A Delsarte–Yudin test of orthogonal simplices with 5, 6 and 6 vertices as a ground state of 1/r⁶ on S¹³

N = 17 classical particles lie on the unit sphere in ℝ¹⁴, and r is the chord between two. The energy E sums 1/r⁶ over all 136 pairs, and E₀ is its minimum. The candidate is the vertices of regular simplices of 5, 6 and 6 points, centred at 0 in mutually orthogonal subspaces.

Bounds are rounded outwards (lower ones down, upper ones up). Unlike other decimals, differences from a bound (also as percentages) use its printed value.

The simplices contain 10 pairs with inner product −1/4 and 30 pairs with inner product −1/5, and the other 96 pairs are orthogonal.

With t = x·y = 1 − r²/2, a pair has f(t) = 1/(2 − 2t)³. The zonal polynomials of S¹³ are P₁ = t, P₂ = (14t² − 1)/13, P₃ = (16t³ − 3t)/13, P₄ = (96t⁴ − 32t² + 1)/65, P₅ = (24t⁵ − 12t³ + t)/13, … Decimals are calculated from unrounded values, and then rounded.
t | partners n (mean) | f | P₂ | P₃ | P₄ | P₅
−1/4 | 20/17 | 8/125 | −1/104 | 1/26 | −1/104 | −11/1664
−1/5 | 60/17 | 125/1728 | −11/325 | 59/1625 | −79/40625 | −349/40625
0 | 192/17 | 1/8 | −1/13 | 0 | 1/65 | 0
So E/N = ½ Σ n f = 106633/122400. The candidate's structure factors S_k = 1 + Σ n P_k are S₁ = 0, S₂ = 1/2210, S₃ = 6483/5525, S₄ = 319229/276250, S₅ = 0.96190, so it's a 1-design. Any configuration's S_k are sums of squares, and for h = Σ c_k P_k,
2E/N = 17c₀ − h(1) + Σ n (f − h) + Σ_(k≥1) c_k S_k.
A bound needs h ≤ f and c₁, c₂, … ≥ 0.

Interpolating f at its own −1/4, −1/4, −1/5, −1/5, 0, 0 gives Newton coefficients 8/125, 96/625, 3553/13500, 667/1800, 3281/5400, 4861/5400, and h = 0.19734 + 0.64495 P₁ + 1.1324 P₂ + 1.3323 P₃ + 0.95994 P₄ + (63193/129600) P₅. It proves E₀/N ≥ −0.700, and misses the candidate by (c₂S₂ + c₃S₃ + c₄S₄ + c₅S₅)/2 ≈ 1.57.

In an ideal 2-design, the 16 partners would have Σt = −1, Σt² = 3/14. Radau quadrature puts them at −1 and the root of 210t + 11, that is at −1, −0.0524, with weights 0.17, 15.83. Let h touch f nearby. The divided differences of f at −1, −1/15, −1/15 are
order 0: 1/64, 3375/32768, 3375/32768
order 1: 6135/65536, 151875/524288
order 2: 0.21007
Newton's products expand as
t + 1 = 1 + P₁
(t + 1)(t + 1/15) = 29/210 + (16/15) P₁ + (13/14) P₂
So h = 0.13825 + (5205/16384) P₁ + 0.19507 P₂. The slack f − h = (225/1048576)(t + 1)(t + 1/15)²(1843 − 2566t + 979t²)/(1 − t)³ is nonnegative on [−1, 1). Hence E₀/N ≥ (17c₀ − h(1))/2 ≈ (17 × 0.13825 − 5333/8192)/2, and
0.8496 ≤ E₀/N ≤ 0.8712.

These bounds differ by 0.0216, which is 2.5% of the upper bound. Of the slack, 19.2% comes from t = −1/4, 34.6% from t = −1/5, 46.0% from t = 0 and 0.2% from S₂. The candidate is not a ground state: numerical descent reaches a verified E/N ≤ 0.8647, which is below the candidate's E/N by 0.00648, or 30% of the gap. So 0.8496 ≤ E₀/N ≤ 0.8647.

Lower degrees give 0.833 (degree 1, contacts at −0.063).